The best shape of cluster for the two-orbital Kanamori model on the anisotropic triangular lattice at n = 2

Spin-½ electrons move on an infinite two-dimensional lattice. Each site i also has a second orbital, labelled i′. The bond vectors, in the lattice basis, are of two types:
  α (sides): (1,0), (0,1), with t = 1, t′ = 1
  β (one diagonal): (1,1), with t = 0.5, t′ = 0.5
Each site has six bonds.

  H = Σ_bonds [−t T_ij − t′ T_i′j′] + Σ_sites [U d_i + U₂ d_i′ + U′ n_i n_i′ − J_H(2 S_i·S_i′ + (1/2) n_i n_i′ − P_ii′)],

with T_ij = Σ_σ (c†_iσ c_jσ + h.c.), n_i = n_i↑ + n_i↓, d_i = n_i↑ n_i↓, S_i the spin at i and P_ij = c†_i↑ c†_i↓ c_j↓ c_j↑ + h.c. Here U = 8, U₂ = 8, U′ = 6.4 and J_H = 0.8. There are n = 2 electrons per site, and e is the ground-state energy per site.

Which of these clusters of four sites gives the highest lower bound on e? Sites are named by position, so 10 is the site at (1,0).
  (a) 01 10 11 22
  (b) 00 01 02 11
  (c) 00 01 11 12
  (d) 00 01 10 11

Bounds are rounded outwards (lower ones down, upper ones up), and a tiny safety margin can shift even round values. Gaps come from the printed numbers.

Averaging a ground state over the lattice's symmetries keeps its energy and gives equivalent terms equal means. So if a cluster operator h has the same total coefficient, for each type of term, as one cell of H − μ Σ (n_i + n_i′), then e − 2μ = ⟨h⟩, which is at least the lowest level λ of h over all sectors of particle number and Sᶻ. Each bound has its own best μ, and a cluster's means refer to a mixture of the lowest states of h with the right density. A cell has two α bonds and one β bond, so with the sites numbered as listed, equal weights are:
cluster | bonds | shape | weight of a bond (α, β) | of a site
(a) | α 13 23, β 34 | star | 1, 1 | 1/4
(b) | α 12 23 24, β 14 | triangle, one dangling site | 2/3, 1 | 1/4
(c) | α 12 23 34, β 13 24 | two triangles | 2/3, 1/2 | 1/4
(d) | α 12 13 24 34, β 14 | two triangles | 1/2, 1 | 1/4

Upper bounds come from trial states. Uncorrelated sites, filled at random so as to minimize just the on-site terms, have energy 5.6. A Hartree–Fock state in a doubled cell (local spins up to 0.45 per orbital, hardly any net spin) gives e ≤ 4.7435. Separate strips holding 11/15 of the bonds, in matrix-product states of bond dimension 50, give e ≤ 4.9952. A gap is the distance from a lower bound to 4.7435, relative to the energy 5.6 − 4.7435 = 0.8565 gained over the uncorrelated sites.

Each bound is at its best μ. N lists the particle numbers in one optimal mixture, with uncertified probabilities.
cluster | equal weights | optimized weights | gap | N | seconds
(a) | 1.8094 | 2.5553 | 255% | 6 (0.034), 8 (0.932), 10 (0.034) | 21
(b) | 2.8135 | 3.3073 | 168% | 6 (0.01), 8 (0.98), 9 (0.01) | 12
(c) | 2.5856 | 3.0023 | 203% | 8 | 7
(d) | 3.6122 | 3.6414 | 129% | 8 | 4

Cluster (d) is best either way. Reweighting helps (a) most, by 0.7459.

The weights of (a), at μ = 10, round to
  h = −2(T_13 + T_23)/2 − 2(T_1′3′ + T_2′3′)/2 − 0.5 T_34 − 0.5 T_3′4′ + 0.8 P_33′ + 0.04(S_1·S_1′ + S_2·S_2′)/2 − 1.64 S_3·S_3′ + 1.35(d_1 + d_2)/2 + 6.67 d_3 − 0.02 d_4 + 1.35(d_1′ + d_2′)/2 + 6.67 d_3′ − 0.02 d_4′ + 1.37(n_1 n_1′ + n_2 n_2′)/2 + 4.64 n_3 n_3′ − 0.01 n_4 n_4′ − 2.04(n_1 + n_2)/2 − 7.98 n_3 + 0.02 n_4 − 2.04(n_1′ + n_2′)/2 − 7.98 n_3′ + 0.02 n_4′.
With 0, 1, 2, … electrons the lowest levels are about 0.00, −8.29, −12.96, −14.90, −16.68, −17.22, −17.442, −17.441, −17.446, −17.440, −17.441, −17.22, −16.68, −14.88, −12.94, −8.28, 0.00. The proved minimum gives e ≥ −17.4465 + 10 × 2 = 2.5535. A separate certificate, not shown, has less rounded coefficients, and its own minimum over all particle numbers gives 2.5553.

The weights of (b), at μ = 10.93, round to
  h = −1.64(T_12 + T_24)/2 − 0.36 T_23 − 1.64(T_1′2′ + T_2′4′)/2 − 0.36 T_2′3′ − 0.5 T_14 − 0.5 T_1′4′ + 0.42(P_11′ + P_44′)/2 + 0.35 P_22′ + 0.03 P_33′ − 0.08(S_1·S_1′ + S_4·S_4′)/2 − 1.37 S_2·S_2′ − 0.15 S_3·S_3′ + 3.28(d_1 + d_4)/2 + 4.65 d_2 + 0.07 d_3 + 3.28(d_1′ + d_4′)/2 + 4.65 d_2′ + 0.07 d_3′ + 2.8(n_1 n_1′ + n_4 n_4′)/2 + 3.27 n_2 n_2′ − 0.07 n_3 n_3′ − 5.07(n_1 + n_4)/2 − 5.98 n_2 + 0.12 n_3 − 5.07(n_1′ + n_4′)/2 − 5.98 n_2′ + 0.12 n_3′.
The levels are about 0.00, −6.40, −10.96, −14.38, −17.36, −18.24, −18.552, −18.529, −18.554, −18.558, −18.41, −17.73, −16.75, −14.99, −12.69, −9.28, −3.72. The proved minimum gives e ≥ −18.5577 + 10.93 × 2 = 3.3023. A separate certificate with less rounded coefficients gives 3.3073.

For (d), at μ = 10, h is the sum over rows of the coefficient times the average of the operators.
operators | equal share | mean at equal shares (uncertified) | optimized coefficient, rounded
d_i, total 8:
  d_1, d_4 | 1/2 | 0.10 | 4.88
  d_2, d_3 | 1/2 | 0.07 | 3.12
d_i′, total 8:
  d_1′, d_4′ | 1/2 | 0.10 | 4.88
  d_2′, d_3′ | 1/2 | 0.07 | 3.12
n_i n_i′, total 6:
  n_1 n_1′, n_4 n_4′ | 1/2 | 1.04 | 3.32
  n_2 n_2′, n_3 n_3′ | 1/2 | 0.90 | 2.68
S_i·S_i′, total −1.6:
  S_1·S_1′, S_4·S_4′ | 1/2 | 0.15 | −1.31
  S_2·S_2′, S_3·S_3′ | 1/2 | 0.15 | −0.29
P_ii′, total 0.8:
  P_11′, P_44′ | 1/2 | −0.01 | 0.57
  P_22′, P_33′ | 1/2 | −0.01 | 0.23
n_i, total −10:
  n_1, n_4 | 1/2 | 1.03 | −5.39
  n_2, n_3 | 1/2 | 0.97 | −4.61
n_i′, total −10:
  n_1′, n_4′ | 1/2 | 1.03 | −5.39
  n_2′, n_3′ | 1/2 | 0.97 | −4.61
The terms that leave no choice add −2(T_12 + T_13 + T_24 + T_34)/4 − 2(T_1′2′ + T_1′3′ + T_2′4′ + T_3′4′)/4 − 0.5 T_14 − 0.5 T_1′4′.
The levels are about 0.00, −3.84, −7.37, −10.44, −13.20, −14.73, −15.74, −16.21, −16.360, −16.04, −15.34, −13.82, −11.91, −9.50, −6.86, −3.57, 0.00. The proved minimum gives e ≥ −16.3596 + 10 × 2 = 3.6404. A separate certificate with less rounded coefficients gives 3.6414. Equal weights let ⟨n_1 n_1′⟩ exceed ⟨n_2 n_2′⟩ by 0.14, and the optimum brings both to about 0.96.

The gap 1.1021 of (d) splits among the terms of H by the difference of their uncertified means:
term | coefficient per site | mean in the bound | in the best trial state | part of the gap
T_ij on α bonds | −2 | 0.7982 | 0.4047 | 0.787
T_i′j′ on α bonds | −2 | 0.7982 | 0.4047 | 0.787
T_ij on β bonds | −0.5 | 0.0890 | 0.0000 | 0.045
T_i′j′ on β bonds | −0.5 | 0.0890 | 0.0000 | 0.045
d_i | 8 | 0.0876 | 0.0433 | −0.354
d_i′ | 8 | 0.0876 | 0.0433 | −0.354
n_i n_i′ | 6 | 0.9611 | 1.0000 | 0.233
S_i·S_i′ | −1.6 | 0.1455 | 0.2067 | −0.098
P_ii′ | 0.8 | −0.0143 | 0.0000 | 0.011

Two shapes can share H, each adding its own λ. Pairing (d) with (b) gains nothing at this precision. No other pair was tried.

Result: 3.6414 ≤ e ≤ 4.7435, a gap of 129%. The lower bound comes from the separate certificate for cluster (d).

With U, U₂, U′ and J_H set to zero, the optimized bounds become (a) −6.0001, (b) −5.1490, (c) −5.6569 and (d) −4.4722, so the lead is unchanged.